Temple's bound with a proved gap for a 12-site piece of the triangular lattice in the Hubbard model

The sites, with one orbital each, lie on a triangular grid:

 1   2           3   4
   5   6   7   8   9
    10  11  12

The 20 nearest-neighbour bonds are 1–2, 3–4, 5–6–7–8–9, 10–11–12, 1–5, 2–5, 2–6, 3–8, 3–9, 4–9, 5–10, 6–10, 6–11, 7–11, 7–12 and 8–12. The Hamiltonian is H = −t Σ hᵢⱼ + U Σ nᵢ↑nᵢ↓, where hᵢⱼ = Σσ (c†ᵢσ cⱼσ + h.c.) hops along a bond. Here t = 1 and U = 4, so energies are in units of t.

With five electrons and total spin 1/2, this finite lattice model has 8,580 multiplets, with energies E₀ ≤ E₁ ≤ …. We bound E₀ from both sides, using only products of the Hamiltonian with vectors.

Bounds are rounded outwards: lower ones (including Temple's ρ) down, and upper ones (the mean energies) up. Differences and percentages come from the printed numbers.

Temple's inequality says that a state with mean energy m and variance σ² gives E₀ ≥ m − σ²/(ρ − m), provided that m < ρ ≤ E₁. It follows from ⟨(H − E₀)(H − ρ)⟩ ≥ 0. A Ritz value for E₁ is an upper bound, so it can't serve as ρ. But the repulsion is positive, so no level Eⱼ falls as U grows, and at U = 0 all are known. The one-electron levels are −3.6539, −2.7755, −2, −0.8375, 0.2216, 0.3100, 1 (three times), 1.6209, 2 and 2.1145. Listing their occupations from the lowest up, the free doublets begin:

level | occupations | energy
E₀ | 221 | −14.8588
E₁ | 212 | −14.0833
E₂ | 2201 | −13.6963
E₃ | 122 | −13.2049
E₄–E₅ | 2111 | −12.9208

The free E₁ gives ρ = −14.084, but at U = 4 the best trial state has m = −13.4057495, which is above it. So start from E₄ ≥ −12.921 and raise U in steps, with the start and the steps planned from the numerical low spectrum up to the final U. Eⱼ ≥ x means that at most j levels lie below x, so finding i of them in a window under x leaves at most j − i below the window, there and at all larger U. Residuals verify each value to 10⁻⁴ (0.1 s in all, without the planning).

U | known | eigenvalues found below that | conclusion
0.55 | E₄ ≥ −12.921 | −12.9340 | E₃ ≥ −12.935
1.75 | E₃ ≥ −12.935 | −12.9474 | E₂ ≥ −12.948
2.9 | E₂ ≥ −12.948 | −12.9755 | E₁ ≥ −12.976

So ρ = −12.976 is valid at U = 4, whereas such a chain from E₂ or E₃ is estimated to end near −13.71 or −13.25. The trial states are Lanczos vectors grown from the free ground doublet, which has Σ⟨nᵢ↑nᵢ↓⟩ = 0.0119 + 0.0328 + 2×0.0586 + 0.0202 + 0.0635 + 0.0664 + 0.0489 + 0.0670 + 0.0195 + 0.0423 + 0.0305 = 0.5202, and so m ≈ −14.8588 + 4×0.5202. The tridiagonal matrix begins with −12.78, −2.96, 2.33, −1.33, −1.66 on its diagonal and 2.45, 3.12, 6.89, 4.90 beside it. Lehmann's bound is Temple's for the vector of the same Krylov space that makes it highest. Widths are shares of the 0.629 that m gains in all.

Lanczos steps | m ≥ E₀ | σ² | ρ − m | Temple | width | Lehmann | width
0 | −12.777 | 5.98 | −0.199 | no bound | – | no bound | –
1 | −13.353 | 0.510 | 0.377 | −14.71 | 216% | −14.62 | 201%
2 | −13.387 | 0.109 | 0.411 | −13.66 | 43% | −13.61 | 35%
3 | −13.399 | 0.0330 | 0.423 | −13.478 | 13% | −13.456 | 9.1%
4 | −13.4033 | 0.0145 | 0.4273 | −13.438 | 5.5% | −13.424 | 3.3%
6 | −13.40524 | 0.00243 | 0.42924 | −13.4110 | 0.92% | −13.4083 | 0.49%
8 | −13.40560 | 0.000637 | 0.42960 | −13.4071 | 0.24% | −13.40628 | 0.11%
10 | −13.40570 | 0.000168 | 0.42970 | −13.40610 | 0.064% | −13.40588 | 0.029%
12 | −13.405737 | 0.000068 | 0.429737 | −13.40590 | 0.026% | −13.405790 | 0.0084%
15 | −13.4057495 | 0.0000064 | 0.4297495 | −13.405765 | 0.0025% | −13.405757 | 0.0012%

Taking E₀ ≈ −13.4057495, after two steps the upper bound is off by 0.019 and Temple's by 0.25. The inequality allows the admixed states to sit at ρ, 0.430 above E₀, while their typical excitation energy σ²/(m − E₀) is 0.109/0.019 ≈ 5.7. The numerical E₁ ≈ −12.701 in place of ρ would narrow Temple's last bracket by a factor of 1.64. Temple's last bound is −13.405765, and Lehmann's best gives −13.405757 ≤ E₀ ≤ −13.4057495. This doublet is nondegenerate, with the next at least 0.4297495 higher.